Exactly solvable pieces for the spin-5/2 Heisenberg model on the bilayer triakis triangular lattice, J = (1, 1/2, −3/4, 1)

Spins 5/2 sit on the infinite bilayer triakis triangular lattice. Its 2D cell has six sites (A1, A2, B1 to B4), and A1(1,0) is A1 shifted by (1,0) cells. Each cell's 21 bonds form four symmetry classes:
class 1, J₁ = 1: A1–A1(1,0), A1–A1(0,1), A1–A1(1,−1), A2–A2(1,0), A2–A2(0,1), A2–A2(1,−1) (in a layer, making separate nets)
class 2, J₂ = 1/2: A1–B1, A1–B1(0,−1), A1–B1(1,−1), A1–B3, A1–B3(−1,0), A1–B3(0,−1), A2–B2, A2–B2(0,−1), A2–B2(1,−1), A2–B4, A2–B4(−1,0), A2–B4(0,−1) (in a layer, making separate nets)
class 3, J₃ = −3/4: A1–A2 (rungs, making dimers)
class 4, J₄ = 1: B1–B2, B3–B4 (rungs, making dimers)
H = Σ J Sᵢ·Sⱼ counts each bond once, with ħ = 1. Bound the ground-state energy per site, e.

Decimal bounds are rounded outwards (lower ones down, upper ones up). Gaps and percentages come from the printed numbers.

Let cₖ be the mean of ⟨S·S⟩ over class k. The classes have 1, 2, 1/6 and 1/3 bonds per site, so e = c₁ + c₂ − (1/8)c₃ + (1/3)c₄. An operator inequality on a small piece, averaged over its symmetry copies, constrains c₁, c₂, c₃ and c₄ in any state. Minimizing e under such constraints gives a lower bound. A piece's sites are numbered as listed, and a sum of spins shares its letter with its quantum number.

Single bonds allow −35/4 ≤ c₁, c₂, c₃, c₄ ≤ 25/4, so e ≥ −2035/96, with the optimum c = (−35/4, −35/4, 25/4, −35/4).

Stars.
(a) On the four-arm star {B1, A1, B2, A1(0,1), A1(−1,1)}, K = S₂+S₃+S₄+S₅ and T = S₁+K give S₁·K = (1/2)T(T+1) − (1/2)K(K+1) − 35/8, with minimum −55/2 at (K, T) = (10, 15/2) (next −25 at (9, 13/2), then −45/2 at (8, 11/2)). Its bonds 1–2, 1–4, 1–5 (class 2) and 1–3 (class 4) give 3c₂ + c₄ ≥ −55/2, which the last optimum's −35 violates.
(b) On the six-arm star {A1, A1(1,0), A1(−1,0), A1(0,1), A1(0,−1), A1(1,−1), A1(−1,1)}, K = S₂+…+S₇ and T = S₁+K give S₁·K = (1/2)T(T+1) − (1/2)K(K+1) − 35/8, with minimum −40 at (K, T) = (15, 25/2) (next −75/2 at (14, 23/2), then −35 at (13, 21/2)). Its six bonds of class 1 give 6c₁ ≥ −40, which the last optimum's −105/2 violates.
By c₃ ≤ 25/4, (a) and (b), e = (1/8)(−c₃) + (1/3)(3c₂ + c₄) + (1/6)(6c₁) ≥ −25/32 − 55/6 − 20/3 = −1595/96, now at c = (−20/3, −25/4, 25/4, −35/4).

Simplices.
(c) On the tetrahedron {A1, B3, A1(1,0), A1(0,1)}, T = S₁+S₂+S₃+S₄ gives S₁·S₂ + S₁·S₃ + S₁·S₄ + S₂·S₃ + S₂·S₄ + S₃·S₄ = (1/2)T(T+1) − 35/2, with minimum −35/2 at T = 0 (next −33/2 at 1, then −29/2 at 2). Its bonds 1–3, 1–4, 3–4 (class 1) and 1–2, 2–3, 2–4 (class 2) give 3c₁ + 3c₂ ≥ −35/2, which the last optimum's −155/4 violates.
By c₃ ≤ 25/4, c₄ ≥ −35/4 and (c), e = (1/8)(−c₃) + (1/3)c₄ + (1/3)(3c₁ + 3c₂) ≥ −25/32 − 35/12 − 35/6 = −305/32, now at c = (5/12, −25/4, 25/4, −35/4).

Complete multipartite pieces.
(d) On the complete bipartite graph of 2 + 4 sites {A1, A1(1,0), B3, A1(0,1), A1(1,−1), B1(1,−1)}, K = S₁+S₂, L = S₃+S₄+S₅+S₆ and T = K+L give K·L = (1/2)T(T+1) − (1/2)L(L+1) − (1/2)K(K+1), with minimum −55 at (K, L, T) = (5, 10, 5) (next −50 at (5, 9, 4)). Its bonds 1–4, 1–5, 2–4, 2–5 (class 1) and 1–3, 1–6, 2–3, 2–6 (class 2) give 4c₁ + 4c₂ ≥ −55, which the last optimum's −70/3 satisfies.
They gain nothing, as c = (5/12, −25/4, 25/4, −35/4) still satisfies all 7 inequalities kept for these pieces. The others aren't listed here.

Pieces with weighted inner bonds.
(e) On the 5-site piece {B1, B2, A1, A1(0,1), A1(−1,1)}, K = S₃+S₄+S₅, L = S₂+K and T = S₁+L give S₁·L + S₃·S₄ + S₃·S₅ + S₄·S₅ = (1/2)T(T+1) − (1/2)L(L+1) + (1/2)K(K+1) − 35/2, with minimum −95/4 at (K, L, T) = (3/2, 4, 3/2) and (5/2, 5, 5/2) (next −91/4 at (1/2, 3, 1/2) and (7/2, 6, 7/2)). Its bonds 3–4, 3–5, 4–5 (class 1), 1–3, 1–4, 1–5 (class 2) and 1–2 (class 4) give 3c₁ + 3c₂ + c₄ ≥ −95/4, which the last optimum's −105/4 violates.
By c₃ ≤ 25/4 and (e), e = (1/8)(−c₃) + (1/3)(3c₁ + 3c₂ + c₄) ≥ −25/32 − 95/12 = −835/96, now at c = (−35/12, −70/27, 25/4, −65/9).

Trial states give upper bounds.
Point the spins in a plane, with A1 at 0°, A2 at 0°, B1 at 0°, B2 at 180°, B3 at 0°, B4 at 180°, and turn them by 120° and 240° per cell along the two axes. Then c₁ = (25/4)cos 120°, c₂ = (25/24)cos 0° + (25/12)cos 60° + (25/12)cos 120° + (25/24)cos 180°, c₃ = (25/4)cos 0° and c₄ = (25/4)cos 180°, so e ≤ −575/96 < −5.9895.
Put A2, B2 and B3 down and A1, B1 and B4 up, reversing with each step along the second axis. Then 4 of 6, 8 of 12, 1 of 1 and 2 of 2 bonds are antiparallel, so c = (−25/12, −25/12, −25/4, −25/4) and e ≤ −175/32 = −5.46875.
On each antiparallel bond of class 1, 2 or 4, with i up and j down, now apply exp(−2iθ SˣᵢSʸⱼ), and write s = sin θ, u = cos θ. These gates commute, and a partner of spin S shortens a site's mean spin by u^(2S). Summing 2S over a site's partners gives m = 40 (A1, A2) and 15 (B1, B2, B3, B4). With g = uᵐ⁻¹, a gated bond's ⟨S·S⟩ is multiplied by gᵢgⱼ + s(gᵢ + gⱼ), and any other's by u^(2S) for each partner that its ends don't share:
  c₁ = (25/12)u⁴⁰ − (25/6)u⁷⁸ − (25/3)su³⁹
  c₂ = (25/12)u³⁵ − (25/6)u⁵³ − (25/6)su¹⁴ − (25/6)su³⁹
  c₃ = −(25/4)u⁸⁰
  c₄ = −(25/4)u²⁸ − (25/2)su¹⁴
At s = 0.05, c ≈ (−2.19434, −2.30833, −5.65453, −6.64891) and e ≤ −6.0121.

Each row keeps the pieces above it, except in the last column. Gaps run from the exact fractions above to the −6.0121 of the gated state, relative to its magnitude.
pieces added | inequalities kept for these pieces (the strongest for each left side) | e ≥ | gap | e ≥ from these and single bonds
single bonds | 8 | −21.1980 | 253% | −21.1980
stars | 16 | −16.6146 | 176% | −16.6146
simplices | 3 | −9.5313 | 59% | −9.5313
complete multipartite pieces | 7 | −9.5313 | 59% | −17.4480
pieces with weighted inner bonds | 269 | −8.6980 | 45% | −8.6980
The last column also rests on:
  for complete multipartite pieces, e = (1/8)(−c₃) + (1/3)c₄ + (1/4)(4c₁ + 4c₂) ≥ −25/32 − 35/12 − 55/4 = −1675/96
Of the inequalities kept in all rows together, 290 aren't printed above, as no bound in the table needs them.

So −8.6980 ≤ e ≤ −6.0121. The gated state leaves slack 11.9045 in c₃ ≤ 25/4 and 3.5931 in (e). Multiplied by 1/8 and 1/3, that is 55% and 45% of the gap of 2.6859. With e ≤ −6.0121, the inequalities above force −6.667 ≤ c₁ ≤ 3.936; c₂ ≤ 4.353; c₄ ≤ 1.808.